Anisotropic chiral Rabi model: lowest level of a sector

A doublet (σz = ±1, σ₊ = σ₋† = |↑⟩⟨↓|) couples to untruncated oscillators a and b. In units of a's quantum,
H = a†a + b†b + 1.5(aσ₊ + a†σ₋) + 0.4(b†σ₊ + bσ₋).
Enclose the lowest energy E among the states that H connects to |0,0,↑⟩ (no quanta in a, none in b).

Bounds are rounded outwards (lower ones down, upper ones up). Gaps, misses and percentage errors come from the printed numbers.

bσ₋ annihilates |0,0,↑⟩, and a†σ₋ and b†σ₊ alternately generate |0,0,↑⟩, |1,0,↓⟩, |1,1,↑⟩, |2,1,↓⟩, |2,2,↑⟩, …. In this chain d(n) = ⟨n|H|n⟩ and β(n) = ⟨n−1|H|n⟩², counting sites from 0.
|j,j,↑⟩: d(2j) = j + j = 2j, β(2j) = 0.16j.
|j+1,j,↓⟩: d(2j+1) = (j+1) + j = 2j + 1, β(2j+1) = 2.25(j+1).
Thus d = 0, 1, 2, 3, 4, 5, 6, 7, … and β = 0, 2.25, 0.16, 4.5, 0.32, 6.75, 0.48, 9, ….

For any weight q > 0, a link can lower the energy by at most qψ(n)² + (β/q)ψ(n−1)², by a completed square. So H ≥ diag R, with R(n) = d(n) − q(n) − β(n+1)/q(n+1) and q(0) = 0. The weights q(2j) = 2j and q(2j+1) = 2(j+1) give
R(2j) = 2j − 2j − 1.125 = −1.125,
R(2j+1) = 2j + 1 − 2(j+1) − 0.08 = −1.08.
So R = −1.125, −1.08, −1.125, −1.08, −1.125, … and E ≥ R(0) = −1.125.

Now keep sites 0 to 4 exact. For the tail, q(2j) = 1.25j and q(2j+1) = 1.25(j+1) give
R(2j) = 2j − 1.25j − 1.8 = 0.75j − 1.8,
R(2j+1) = 2j + 1 − 1.25(j+1) − 0.128 = 0.75j − 0.378.
Beyond site 4, R(n) ≥ R(6) = 0.45 ≥ x = −1.11, so there the pivots of H − x, eliminated inwards by p(n) = d(n) − x − β(n+1)/p(n+1), are at least q(n). From q(5) = 3.75, rounding down:
p(4): 5.11 − 6.75/3.75 → 3.31
p(3): 4.11 − 0.32/3.31 → 4.013
p(2): 3.11 − 4.5/4.013 → 1.988
p(1): 2.11 − 0.16/1.988 → 2.029
p(0): 1.11 − 2.25/2.029 → 0.001
All are positive, so E ≥ −1.11. The state ψ = (20, −15, 3, −2) has Σψ² = 638 and Σdψ² = 225 + 18 + 12 = 255, and the links subtract 2(300√2.25 + 45√0.16 + 6√4.5) ≥ 961.45, so ⟨H⟩ ≤ (255 − 961.45)/638 ≤ −1.107.

The coupling lowers the level by S = d(0) − E ≈ 1.11. Each row is a separate certificate, whose pivots keep more digits than the worked ones.
last site kept | lower (pivots) | upper (chain cut there) | gap/S | time
1 | −1.127 | −1.081 | 0.041 | 3 ms
2 | −1.124 | −1.098 | 0.023 | 3 ms
3 | −1.10925 | −1.10875 | 4.5e-4 | 4 ms
4 | −1.10913 | −1.10899 | 1.3e-4 | 4 ms
6 | −1.10906074 | −1.10906040 | 3.1e-7 | 3 ms
7 | −1.1090605879 | −1.1090605844 | 3.2e-9 | 3 ms

The bound −1.125 misses by 1.4% of S, of which 99.09% is ⟨R⟩ − R(0) and 0.91% the dropped squares. Uncertified, ⟨a†a⟩ ≈ 0.369, ⟨b†b⟩ ≈ 0.0181 and ⟨σz⟩ ≈ 0.298.

Second-order perturbation theory about site 0 gives 0 − 2.25/1 ≈ −2.250, which is too low by 103% of S. Fourth order adds (2.25/1²)(2.25/1 − 0.16/2) ≈ 4.883, and the sum, 2.633, is too high by 337% of S.

With the couplings scaled by λ, new round weights, and the miss and S taken from each row's upper bound:
λ | bound from the least R | E | its miss/S
0.25 | −0.1875 | [−0.1255, −0.1254] | 50%
0.5 | −0.4500 | [−0.4058, −0.4057] | 11%
1.5 | −3.38 | [−1.89, −1.88] | 80%
2 | −4.50 | [−2.75, −2.74] | 64%
3 | −13.50 | [−4.97, −4.96] | 172%